The saturation field of the Hubbard model with correlated hopping on the plaquette ladder

Spin-½ electrons move on an infinite one-dimensional lattice with sites A, B, C and D in each cell. Each cell's bonds, with the far end's cell offset in brackets, are of three types:
  α (in plaquettes): A–B, C–D, with t = 1, κ = 0.4
  β (in plaquettes): A–C, B–D, with t = 1, κ = 0.4
  γ (between plaquettes): B–A(1), D–C(1), with t = 0.5, κ = 0.2
Each site has three bonds.

  H = Σ_bonds [−t T_ij + κ(X_ij + X_ji)] + Σ_sites U d_i,

with T_ij = Σ_σ (c†_iσ c_jσ + h.c.), n_i = n_i↑ + n_i↓, d_i = n_i↑ n_i↓ and X_ij = Σ_σ (c†_iσ c_jσ + h.c.) n_i,−σ. Here U = 6. There is n = 1 electron per site. A field adds −ω times the total Sᶻ. What is the least ω = ω_c at which the state with all spins up is a ground state?

Bounds are rounded outwards (lower ones down, upper ones up), and Lanczos's values of Δ up. Percentages come from the printed bounds.

A lower bound on ω_c. The polarized state cannot hop, and is an eigenstate of H with energy 0 per site. If one flipped spin changes H by Δ, a dilute gas of them wins for ω < −Δ. Apply S⁻_A − S⁻_B − S⁻_C + S⁻_D, summed over the cells R with phase exp(ikR) at k = 0. Lanczos's recursion from this state has the diagonal elements 0, 6, 6, 6, 6 and squared couplings 3.24, 3.52, 71/55, ≈3.3819. Numbers marked ≈ are rounded from exact fractions, which the later steps use. Two vectors give Δ = 3 − √(9 + 3.24) ≤ −0.4985, and further ones −0.5398, −0.5412 and −0.5413.
A larger basis has every configuration, up to translation, that H reaches in a few steps from a flip within one site. With 160 of them, the lowest Δ is about −0.541 at k = 0, −0.538 at π/6, −0.529 at π/3, −0.515 at π/2, −0.499 at 2π/3, −0.486 at 5π/6 and −0.480 at π. At k = 0 the proved bounds are:
steps | configurations | ω_c is at least
1 | 16 | 0.4985
2 | 32 | 0.5398
3 | 48 | 0.5412
4 | 64 | 0.5413
Going on to 192 configurations adds nothing at this precision.
The flip can also fall apart. A hole at k = 0 changes H by at most −2.5000, and a distant down electron at k = 0 by at most 5.5000, which together prove nothing.

An upper bound. Spread the terms of one cell of H − ωSᶻ − μ Σ n_i over equivalent places in a cluster operator h, or in several (I, II, …). The whole is then a positive sum of symmetric copies of these, so if all spins up is lowest in each, it is an exact ground state. The table has the least ω for which this was proved, with each type of term's total shared equally and with the shares optimized. In equal sharing, each of several clusters counts once for every symmetric copy that it has per cell. All sites are equivalent. Sites are named by position, so B1 is site B of cell 1.
row | sites | bonds | equal weights | optimized | excess over 0.5413 | seconds
(a) | A0 C0; A0 B0; B0 A1 | 1β; 1α; 1γ | 1.687 | 1.243 | 130% | 0.1
(b) | A0 B0 C0; B0 D0 A1 | 1α 1β; 1β 1γ | 1.841 | 0.844 | 56% | 0.4
(c) | A0 B0 D0 A1 | 1α 1β 1γ | 1.346 | 0.663 | 22% | 0.3
(d) | A0 B0 C0 D0 A1 | 2α 2β 1γ | 0.823 | 0.603 | 11% | 0.6
(e) | A0 B0 C0 D0 A1 C1 | 2α 3β 2γ | 0.804 | 0.569 | 5.1% | 1
(f) | A0 B0 C0 D0 A1 B1 C1 | 3α 3β 2γ | 0.735 | 0.565 | 4.4% | 7

Row (a), with sites numbered from 1 as listed, has bonds β 12 in I, α 12 in II and γ 12 in III. At ω = 1.25 and μ = 2.364, take
  h on I = −2 T_12 + 1.6(X_12 + X_21)/2 + 9.6(d_1 + d_2)/2 − 3.198(n_1 + n_2)/2 − 1.998(Sᶻ_1 + Sᶻ_2)/2.
  h on II = −2 T_12 + 1.6(X_12 + X_21)/2 + 9.599(d_1 + d_2)/2 − 3.156(n_1 + n_2)/2 − 1.998(Sᶻ_1 + Sᶻ_2)/2.
  h on III = −T_12 + 0.8(X_12 + X_21)/2 + 4.801(d_1 + d_2)/2 − 3.102(n_1 + n_2)/2 − 1.004(Sᶻ_1 + Sᶻ_2)/2.
All spins up has −4.197, −4.155 and −3.604. With Sᶻ lower by ½, 1, 3/2, … the lowest levels exceed that by about 0.10, 0.005, 1.10, 2.00 on I; 0.08, 0.005, 1.08, 2.00 on II; 0.80, 0.005, 1.30, 1.00 on III. So ω_c ≤ 1.25. The table's 1.243 has a separate certificate, not shown, with less rounded coefficients.

Row (c) has bonds α 12, β 23, γ 24. At ω = 0.67 and μ = 3.794, take
  h = −2 T_12 − 2 T_23 − T_24 + 0.639 X_12 + 0.961 X_21 + 0.961 X_23 + 0.639 X_32 + 0.441 X_24 + 0.359 X_42 + 2.439 d_1 + 19.195 d_2 + 2.44 d_3 − 0.074 d_4 − 1.462 n_1 − 12.23 n_2 − 1.463 n_3 − 0.021 n_4 − 0.57 Sᶻ_1 − 1.332 Sᶻ_2 − 0.57 Sᶻ_3 − 0.208 Sᶻ_4.
All spins up has −16.516. The levels exceed that by about 0.004, 0.008, 0.08, 0.22, 0.49, 0.62, 2.44, 2.68. So ω_c ≤ 0.67. The table's 0.663 has a separate certificate.

Row (e) has bonds α 12 34, β 13 24 56, γ 25 46. At ω = 0.57 and μ = 4.308, take
  h = −2(T_12 + T_34)/2 − 0.17 T_13 − 1.845 T_24 + 0.015 T_56 − (T_25 + T_46)/2 + 0.407(X_12 + X_34)/2 + 1.193(X_21 + X_43)/2 − 0.025(X_13 + X_31)/2 + 1.633(X_24 + X_42)/2 − 0.008(X_56 + X_65)/2 + 0.636(X_25 + X_46)/2 + 0.164(X_52 + X_64)/2 + 3.932(d_1 + d_3)/2 + 20.115(d_2 + d_4)/2 − 0.047(d_5 + d_6)/2 − 2.195(n_1 + n_3)/2 − 15.028(n_2 + n_4)/2 − 0.009(n_5 + n_6)/2 − 0.638(Sᶻ_1 + Sᶻ_3)/2 − 1.487(Sᶻ_2 + Sᶻ_4)/2 − 0.155(Sᶻ_5 + Sᶻ_6)/2.
All spins up has −18.372. The levels exceed that by about 0.0005, 0.001, 0.002, 0.02, 0.07, 0.12, 0.32, 0.38, 0.87, 0.96, 2.20, 2.28. So ω_c ≤ 0.57. The table's 0.569 has a separate certificate.

Row (f) is best, and equal weights reach only 0.735. Result: 0.5413 ≤ ω_c ≤ 0.565. So no larger complex can lie more than 0.0237 per flip below the best of the trial states. The upper bound comes from row (f), by a separate certificate that is not shown.